Choosing N-representability conditions beyond P, Q and G: 8 electrons in 8 orbitals of the cation CC(N)[NH3+] with its C2–N3 bond stretched to 3.10 Å

The cation C₂H₉N₂⁺ (SMILES CC(N)[NH3+], with its heavy atoms numbered from the left), with its C2–N3 bond stretched from 1.35 to 3.10 Å. Bond lengths in Å: C2–H8 1.09; N3–H9, N3–H10 1.01. We keep 8 electrons in 8 localized RHF/cc-pVDZ orbitals, and freeze the other 26. Filled in the mean field: 1 = σ(N3–H9), 2 = σ(N3–H10), 3 = σ(C2–H8), 4 = σ(C2–N3). Empty: 5 = sp(C2) − p(N3), 6 = σ*(N3–H10), 7 = σ*(N3–H9), 8 = σ*(C2–H8).

H = Σ h_pq E_pq + ½ Σ (pq|rs)(E_pq E_rs − δ_qr E_ps), where E_pq = a_p†a_q + b_p†b_q, and a and b annihilate up and down electrons. Our bounds are for this finite model, defined by these rounded integrals, with h_pq = h_qp, (pq|rs) = (qp|rs) = (rs|pq) and all others zero. Repulsion integrals under 15 were replaced by their mean field. All energies are in millihartree.
h11 = −3671, h22 = −3660, h33 = −2814, h44 = −2784, h55 = −3035, h66 = −2487, h77 = −2495, h88 = −1911, h12 = −232, h13 = −2, h14 = 2, h16 = −48, h17 = −383, h23 = −1, h24 = 2, h26 = −383, h27 = −48, h34 = −105, h35 = −89, h38 = −135, h45 = 305, h46 = −31, h47 = −31, h48 = −70, h56 = 20, h57 = 21, h58 = −28, h67 = −76, h78 = −4
(11|11) = 799, (11|22) = 494, (11|33) = 147, (11|44) = 288, (11|55) = 452, (11|66) = 449, (11|77) = 681, (11|88) = 141, (22|22) = 798, (22|33) = 141, (22|44) = 289, (22|55) = 452, (22|66) = 681, (22|77) = 448, (22|88) = 137, (33|33) = 701, (33|44) = 349, (33|55) = 266, (33|66) = 137, (33|77) = 142, (33|88) = 638, (44|44) = 446, (44|55) = 392, (44|66) = 265, (44|77) = 265, (44|88) = 352, (55|55) = 482, (55|66) = 404, (55|77) = 403, (55|88) = 263, (66|66) = 658, (66|77) = 409, (66|88) = 133, (77|77) = 658, (77|88) = 137, (88|88) = 635
(12|12) = 23, (14|14) = 15, (15|15) = 36, (16|16) = 21, (17|17) = 163, (24|24) = 15, (25|25) = 36, (26|26) = 163, (27|27) = 21, (34|34) = 21, (35|35) = 17, (38|38) = 153, (45|45) = 176, (48|48) = 20, (56|56) = 19, (57|57) = 19, (67|67) = 17
(11|12) = 25, (11|17) = 65, (11|26) = 121, (11|27) = 31, (11|34) = −19, (11|35) = 40, (11|45) = −170, (11|47) = 15, (11|56) = 18, (22|12) = 25, (22|16) = 31, (22|17) = 121, (22|26) = 65, (22|34) = −21, (22|35) = 40, (22|45) = −170, (22|46) = 16, (22|57) = 17, (33|34) = 45, (33|35) = −44, (33|45) = 125, (33|48) = 35, (44|17) = 46, (44|26) = 46, (44|34) = 21, (44|38) = 76, (44|45) = 80, (55|17) = 106, (55|26) = 106, (55|35) = 28, (55|38) = 48, (55|45) = −71, (55|67) = −19, (66|16) = 24, (66|17) = 107, (66|34) = −18, (66|35) = 34, (66|45) = −144, (66|46) = 15, (77|26) = 107, (77|27) = 24, (77|34) = −16, (77|35) = 35, (77|45) = −144, (77|47) = 15, (88|34) = 37, (88|35) = −40, (88|45) = 132, (88|48) = 27
(12|16) = 17, (12|17) = 15, (12|26) = 15, (12|27) = 17, (14|15) = −23, (15|25) = 19, (15|57) = 22, (16|67) = 15, (17|26) = 54, (17|45) = −52, (24|25) = −23, (25|56) = 22, (26|45) = −52, (27|67) = 15, (34|45) = 27, (34|48) = 16, (35|45) = −22, (38|45) = 43, (38|58) = −17

How cheaply can we bound the energy E of the lowest singlet to within 3? The variational 2-RDM (two-electron reduced density matrix) lower bound, or bootstrap, is a semidefinite program. Its unknowns are the one- and two-body moments (expectation values), and it minimizes ⟨H⟩ under conditions that the true state meets. The moments that it finds, the minimizer, need not be those of any state. They can be taken real, and averaged over spin rotations. We start with the sum rules ⟨N⟩ = 8, ⟨E_pq N⟩ = 8⟨E_pq⟩ and ⟨S²⟩ = 0, and with ⟨O†O⟩ ≥ 0 for every O that removes two electrons (the P condition), adds two (Q) or moves one (G). At each step we try further conditions, going on to larger ones, up to a limit, if none gains much. We shortlist them by their results, and from that list keep the cheapest that meets the target, or else the cheapest that gains at least three quarters as much as the best.

For orbital 1, say, α1 = a1†a1, β1 = b1†b1, α1′ = 1 − α1, n1 = E11, m1 = 2 − n1, and S1 is its spin. A configuration lists the number of electrons in each orbital. The upper bound comes from a truncated configuration-interaction (CI) trial state, here multireference CISD (up to two electrons moved from 22220000, 22202000 or 22211000), at −16579.27. Its main configurations, with their weights rounded down, are 22220000 71.2%, 22202000 17.3%, 22211000 5.9%, 22112000 1.6%, 22020002 0.51%, 20220200 0.46%. We build several such states with the help of full CI, which is affordable here, and pick one with a small error. Full CI also guides the search, by showing how much is left to gain. Numbers are computed in floating point unless they are called proved. Proved bounds are rounded outwards. Unproved energies and gains can be off by 1 in their last digit, as we round them so that they add up. Working uses the printed numbers, an expectation value given without working uses the unrounded moments, and a 0 may be a small number rounded.

Step 1. P, Q and G give −16589.82, which leaves a gap of 10.55. We show a few of the moments, rounded, in units of 10⁻⁴. We mostly pick ones that differ a lot from the trial state's, or that a test below depends on.
moment | meaning | trial state | minimizer
m1n5 | holes in σ(N3–H9) times electrons in orbital 5 | 109 | 350
m2n5 | holes in σ(N3–H10) times electrons in orbital 5 | 109 | 339
m3n8 | holes in σ(C2–H8) times electrons in σ*(C2–H8) | 291 | 355
m4n8 | holes in σ(C2–N3) times electrons in σ*(C2–H8) | 82 | 259
n5n8 | electrons in orbital 5 times electrons in σ*(C2–H8) | 75 | 264
E71² | a pair from σ(N3–H9) to σ*(N3–H9) | −1548 | −1843
E43n5 | an electron from σ(C2–H8) to σ(C2–N3), times electrons in orbital 5 | 1738 | 1878
Against the trial state, the minimizer changes the terms of H that move no electrons by +12.1. Among the others, it saves most on moving a pair from σ(N3–H9) to σ*(N3–H9) (−4.8), then a pair from σ(N3–H10) to σ*(N3–H10) (−4.8), then a pair from σ(C2–H8) to σ*(C2–H8) (−2.3).
With K = n5 + n6 + n7 + n8 electrons excited, ⟨K(K − 1)⟩/⟨K⟩ would be 1 for double excitations alone. It is 0.96 in the trial state and 1.24 in the minimizer, whose excitations come in larger bunches.

Erdahl's T1 condition is ⟨O†O + OO†⟩ ≥ 0 for any sum O of products of three annihilators. The three-body terms cancel. T2 is like T1, but for products of a creator followed by two annihilators. The negative eigenvalues of the whole T1 matrix, over spin orbitals, add up to −2961 in those units, with most weight on products of the orbitals 348 (11%), 157 (7%), 256 (7%) and 455 (4%). Those of T2 add up to −12422, led by 5†38 (3%), 4†17 (3%), 4†26 (3%) and 5†45 (2%).

To find the numbered tests, we scan thousands of simple inequalities at the minimizer, and pick a few that it breaks, favouring short ones with a large estimated gain.

(1) This tests the amplitude for moving an electron from σ(C2–H8) to σ(C2–N3) with the T2 operators u = b5†a3a8, v = b5†a4a8 and w = b8†a4a5, writing (u,v) for ⟨u†v + vu†⟩.
(u,u) = ⟨α3β5′α8 + α3′β5α8′⟩ = ⟨α8 + α3′β5 − α3′α8 − β5α8⟩ = 97 + 123 − 92 − 67 = 61
(v,v) = ⟨α4β5′α8 + α4′β5α8′⟩ = ⟨α8 + α4′β5 − α4′α8 − β5α8⟩ = 97 + 1892 − 63 − 67 = 1859
(w,w) = ⟨α4α5β8′ + α4′α5′β8⟩ = ⟨α5 − α4′α5 + α4′β8 − α5β8⟩ = 2311 − 2181 + 66 − 67 = 129
(u,v) = ⟨−a4†a3β5 + a4†a3α8⟩ = −437 + 6 = −431
(u,w) = 0
(v,w) = ⟨−a8†b8†b5a5⟩ = −149
For O = 4u + v + w, (O,O) = 16(61) + 1859 + 129 + 8(−431) + 8(0) + 2(−149) = −782, which is impossible. The trial state gives 156. Mixing in 782/938 ≈ 83% of the trial state would repair it, so alone it can close at most that much of the gap.

(2) X = α3′ + α4′ − α8 takes integer values, so X(X − 1) ≥ 0.
⟨½X(X − 1)⟩ = ⟨α8 + α3′α4′ − α3′α8 − α4′α8⟩ = 97 + 23 − 92 − 63 = −35, which is impossible. The trial state gives 0.

T2′ extends T2 by letting each of its two squares add its own single annihilators, on any of the same orbitals, to O. Braces limit O to some orbitals. Three sets in braces give the orbitals for each of O's three factors. Doublet or quartet limits O to that spin. We can ask that a few orbitals have a positive reduced density matrix, with only the electron numbers and spins that the other orbitals can complete. Its higher moments are new unknowns, shared with any other condition on those orbitals.
A condition's cost is its number of Lagrange multipliers: one for an equation or inequality, and r(r + 1)/2 for each spin block with r rows, which makes 6304 for P, Q and G. Its least eigenvalue is that of its matrix at the current minimizer, in the moments' units, with a row for each distinct product of operators. Its gain is the rise in the bound when we add it and solve again. A density matrix has a row for each allowed state. Higher moments are chosen to make the least eigenvalue as large as possible, even where kept conditions share them.
To search for good orbitals for a type of condition, we estimate the gains of many choices, solve with up to three of the most promising, and list the best. Other candidates may just take the orbitals of a numbered test. In all we solve with 14 conditions, and list 9.
condition | cost | least eigenvalue | gain
(1) alone | 1 | – | 0.45
(1) with any coefficients | 6 | −44 | 0.46
(2) for every choice of orbitals | 56 | – | 0.39
T2′ on {3,8} | 81 | −0.33 | 0.00
T1 on {3,8}{4,8}{3,5,8} | 101 | −47 | 0.81
density matrix of {3,4,8} | 105 | −2.6 | 0.78
density matrix of {3,5,8} | 105 | −3.2 | 0.70
T2′ on {1}†{6}{1,2,7} | 111 | −9.2 | 0.05
doublet T1 on {1,2}{2,5,6}{1,2,6,7} | 378 | −40 | 1.35
We keep doublet T1 on {1,2}{2,5,6}{1,2,6,7}, and the gap falls to 9.20.

Step 2.
moment | meaning | trial state | minimizer
m1m4 | holes in σ(N3–H9) times holes in σ(C2–N3) | 100 | 298
m1n5 | holes in σ(N3–H9) times electrons in orbital 5 | 109 | 322
m2n8 | holes in σ(N3–H10) times electrons in σ*(C2–H8) | 0 | 193
n6n8 | electrons in σ*(N3–H10) times electrons in σ*(C2–H8) | 0 | 182
E71² | a pair from σ(N3–H9) to σ*(N3–H9) | −1548 | −1798
⟨K(K − 1)⟩/⟨K⟩ is 1.25, against 0.96 in the trial state.

The negative eigenvalues of T1 add up to −2631, led by 348 (8%), 157 (7%), 256 (5%) and 456 (5%). Those of T2 add up to −11934, led by 5†38 (3%), 4†17 (2%), 4†45 (2%) and 4†26 (2%).

(3) This tests the amplitude for moving two electrons from σ(N3–H9) and σ(N3–H10) to σ(C2–N3) with the T2 operators u = b4†a1a7, v = b2†a4a7 and w = b4†a1a5.
(u,u) = ⟨α1β4′α7 + α1′β4α7′⟩ = ⟨α1′ − α1′β4′ − α1′α7 + β4′α7⟩ = 124 − 81 − 114 + 74 = 3
(v,v) = ⟨β2′α4α7 + β2α4′α7′⟩ = ⟨α4′ − β2′α4′ + β2′α7 − α4′α7⟩ = 2220 − 75 + 20 − 74 = 2091
(w,w) = ⟨α1β4′α5 + α1′β4α5′⟩ = ⟨α1′ − α1′β4′ − α1′α5 + β4′α5⟩ = 124 − 81 − 80 + 1880 = 1843
(u,v) = ⟨−a4†b4†b2a1⟩ = −139
(u,w) = ⟨−a7†a5α1′ + a7†a5β4′⟩ = −(−5) + (−132) = −127
(v,w) = 0
For O = 16u + v + w, (O,O) = 256(3) + 2091 + 1843 + 32(−139) + 32(−127) + 2(0) = −3810, which is impossible. The trial state gives 1695. So alone it can close at most 3810/5505 ≈ 69% of the gap.

(4) X = α5 + α7 − α1′ takes integer values, so X(X − 1) ≥ 0.
⟨½X(X − 1)⟩ = ⟨α1′ − α1′α5 − α1′α7 + α5α7⟩ = 124 − 80 − 114 + 58 = −12, which is impossible. The trial state gives 1.7.

Occupation probabilities are only the diagonal of a density matrix: each pattern of up and down electrons on the orbitals gets a nonnegative probability.
We solve with 24 conditions, and list 12. From a long list like this one we also drop some at random, but never the best of all.
condition | cost | least eigenvalue | gain
(4) alone | 1 | – | 0.06
(3) alone | 1 | – | 0.10
T2′ on {3,8} | 81 | −0.39 | 0.00
T1 on {3,8}{4,8}{3,5,8} | 101 | −33 | 0.48
density matrix of {1,5,7} | 105 | −0.90 | 0.36
occupation probabilities of {3,4,5,8} | 136 | −0.31 | 0.12
T2 on {2,4}†{1,4}{5,7} | 172 | −15 | 0.11
T1 on {3,4,5,8} | 220 | −44 | 0.85
T2′ on {1,2}†{1,2}{6,7} | 336 | −12 | 0.35
density matrices of {1,2,6}, {1,2,7}, {3,4,8} and {3,5,8} | 420 | −2.8 | 1.08
T1 on {1,2,5,6,7} | 875 | −26 | 1.09
density matrix of {1,2,6,7} | 945 | −0.43 | 1.38
We keep the density matrices of {1,2,6}, {1,2,7}, {3,4,8} and {3,5,8}, and the gap falls to 8.12.

Step 3.
moment | meaning | trial state | minimizer
m2m3 | holes in σ(N3–H10) times holes in σ(C2–H8) | 2 | 175
m2n8 | holes in σ(N3–H10) times electrons in σ*(C2–H8) | 0 | 190
n6n8 | electrons in σ*(N3–H10) times electrons in σ*(C2–H8) | 0 | 182
E62² | a pair from σ(N3–H10) to σ*(N3–H10) | −1547 | −1778
E71² | a pair from σ(N3–H9) to σ*(N3–H9) | −1548 | −1784
⟨K(K − 1)⟩/⟨K⟩ is 1.20, against 0.96 in the trial state.

The negative eigenvalues of T1 add up to −2461, led by 456 (5%), 457 (5%), 246 (4%) and 157 (4%). Those of T2 add up to −10827, led by 2†45 (2%), 1†45 (2%), 4†45 (2%) and 5†26 (2%).

We solve with 20 conditions, and list 11.
condition | cost | least eigenvalue | gain
T2′ on {1,2} | 81 | 18 | 0.00
occupation probabilities of {1,4,5,7} | 136 | −0.01 | 0.00
T1 on {1,7}{5,7}{1,2,4,5} | 281 | −29 | 0.38
doublet T1 on {1,4,5}{5,6,7}{1,2,4,5} | 861 | −41 | 1.09
T1 on {1,2,5,6,7} | 875 | −13 | 0.77
T2′ on {2,4,5,6}†{2,6}{2,5,6} | 898 | −28 | 0.31
density matrix of {1,2,6,7} | 945 | −0.30 | 0.87
density matrix of {1,4,5,7} | 945 | −0.96 | 0.78
density matrices of {1,4,5,7} and {2,4,5,6} | 1890 | −0.96 | 1.62
T2 on {1,2,5}†{5,6,7}{1,2,5,6} | 2208 | −34 | 0.62
T1 on {2,4,5,6}{1,2,4,5,6}{1,2,5,6,7} | 2290 | −45 | 1.90
We keep the density matrices of {1,4,5,7} and {2,4,5,6}, and the gap falls to 6.50.

Step 4.
moment | meaning | trial state | minimizer
m2m3 | holes in σ(N3–H10) times holes in σ(C2–H8) | 2 | 134
m2n8 | holes in σ(N3–H10) times electrons in σ*(C2–H8) | 0 | 121
m3n6 | holes in σ(C2–H8) times electrons in σ*(N3–H10) | 5 | 137
E62² | a pair from σ(N3–H10) to σ*(N3–H10) | −1547 | −1727
E71² | a pair from σ(N3–H9) to σ*(N3–H9) | −1548 | −1729
Against the trial state, the minimizer changes the terms of H that move no electrons by +14.3. Among the others, it saves most on moving a pair from σ(N3–H9) to σ*(N3–H9) (−2.9), then a pair from σ(N3–H10) to σ*(N3–H10) (−2.9), then an electron from σ(C2–H8) to σ(C2–N3) (−2.4).
⟨K(K − 1)⟩/⟨K⟩ is 1.11, against 0.96 in the trial state.

The negative eigenvalues of T1 add up to −1976, led by 456 (4%), 368 (4%), 246 (4%) and 378 (4%). Those of T2 add up to −8145, led by 5†26 (2%), 2†45 (2%), 5†45 (2%) and 5†17 (2%).

We solve with 17 conditions, and list 10.
condition | cost | least eigenvalue | gain
density matrices of {2,3,8}, {3,4,5}, {4,5,8} and {5,6,7} | 420 | −1.1 | 0.18
T2′ on {4,5,8} | 606 | −8.6 | 0.01
density matrix of {1,2,6,7} | 945 | −0.28 | 0.83
T2′ on {1,2,5}†{6,7}{1,2,4,5} | 2130 | −11 | 0.20
T1 on {2,4,5,6}{1,2,4,5,6}{1,2,5,6,7} | 2290 | −20 | 0.81
T1 on {1,2,4,5,6,7} | 2695 | −21 | 1.02
T2′ on {3,4,5,8} | 2928 | −19 | 0.33
T2 on {4,5,6,7}†{5,6,7}{1,2,4,5} | 5268 | −21 | 0.28
T1 on {1,2,3,4,5,6,7} | 6958 | −44 | 1.77
T2′ on {1,3,4,5,6,7}†{5,6,7}{1,2,4,5} | 13839 | −38 | 1.11
We keep T1 on {1,2,3,4,5,6,7}, and the gap falls to 4.73.

Step 5.
moment | meaning | trial state | minimizer
m2m3 | holes in σ(N3–H10) times holes in σ(C2–H8) | 2 | 157
m2n8 | holes in σ(N3–H10) times electrons in σ*(C2–H8) | 0 | 132
m3n6 | holes in σ(C2–H8) times electrons in σ*(N3–H10) | 5 | 135
E62² | a pair from σ(N3–H10) to σ*(N3–H10) | −1547 | −1691
E71² | a pair from σ(N3–H9) to σ*(N3–H9) | −1548 | −1690

The negative eigenvalues of T1 add up to −680, led by 348 (10%), 358 (7%), 345 (7%) and 368 (6%). Those of T2 add up to −3080, led by 5†45 (3%), 8†45 (3%), 5†38 (2%) and 4†45 (2%).

We solve with 12 conditions, and list 10.
condition | cost | least eigenvalue | gain
T1 on {8}{3,4}{4,5,8} | 51 | −4.7 | 0.24
occupation probabilities of {3,4,5,8} | 136 | 0 | 0.01
density matrices of {1,2,3}, {2,3,8}, {3,6,8} and {4,5,8} | 420 | −1.2 | 0.06
density matrix of {3,4,5,8} | 945 | −0.47 | 0.49
quartet T2 on {1,2,3,4,5}†{1,3,4,5,6,7,8}{2,3,4,5,6,7,8} | 9870 | −14 | 0.33
T2′ on {1,2,5,6,7} | 10455 | −12 | 0.41
T2′ on {1,3,4,5,6,7}†{5,6,7}{1,2,4,5} | 13839 | −8.6 | 0.12
all of T1 | 15792 | −28 | 0.59
T2 on {1,2,3,4,5,6,8}†{3,4,5,8}{2,3,4,5,6,8} | 30051 | −37 | 0.27
T2′ on {1,2,3,4,5,6,7} | 74781 | −55 | 1.61
The last addition has cut the gain of T2′ on {1,3,4,5,6,7}†{5,6,7}{1,2,4,5} from 1.11 to 0.12. We keep T2′ on {1,2,3,4,5,6,7}, and the gap falls to 3.12.

Step 6.
moment | meaning | trial state | minimizer
m3 | holes in σ(C2–H8) | 358 | 409
n5 | electrons in orbital 5 | 4647 | 4724
S3·S4 | spin correlation of σ(C2–H8) and σ(C2–N3) | −128 | −145
E43 | an electron from σ(C2–H8) to σ(C2–N3) | 945 | 1035
E54 | an electron from σ(C2–N3) to orbital 5 | −1423 | −1402

The negative eigenvalues of T1 add up to −171, led by 348 (19%), 458 (10%), 358 (9%) and 345 (5%).

We solve with 6 conditions, and list 4.
condition | cost | least eigenvalue | gain
occupation probabilities of {3,4,5,8} | 136 | 0.01 | 0.00
density matrix of {3,4,5,8} | 945 | −0.46 | 0.33
doublet T1 | 14196 | −14 | 0.22
all of T1 | 15792 | −14 | 0.29
We keep the density matrix of {3,4,5,8}, and the gap falls to 2.79.

These six additions cost 85372, and meet the target. Leaving out each addition in turn would lose 0.00, 0.00, 0.00, 0.01, 1.45 and 0.33. So T1 on {1,2,3,4,5,6,7}, the costliest that the target can spare, could now be dropped, which would save 6958 and leave a gap of 2.80. For comparison, P, Q and G would leave 4.35 with all of T1 at a cost of 15792, or 2.44 with all of T2′ at a cost of 164856.

For the conditions that we kept, the Lagrange multipliers write H as a constant plus terms with nonnegative expectation values (a sum-of-squares certificate, too long to print). Rounding them and the trial state, checking in exact arithmetic and rounding the result outwards proves −16582.07 ≤ E ≤ −16579.26.
Evaluating the certificate in the trial state shows where the remaining gap is, rounded so as to add up: 0.04 in P, 0.09 in Q, 0.46 in G, 0.12 in the density matrices of {1,2,6}, {1,2,7}, {3,4,8} and {3,5,8}, 0.01 in T1 on {1,2,3,4,5,6,7}, 1.61 in T2′ on {1,2,3,4,5,6,7} and 0.46 in the density matrix of {3,4,5,8}. The other conditions have under 0.01 each. Full CI gives −16581.46, so 2.19 of the gap is the trial state's own error.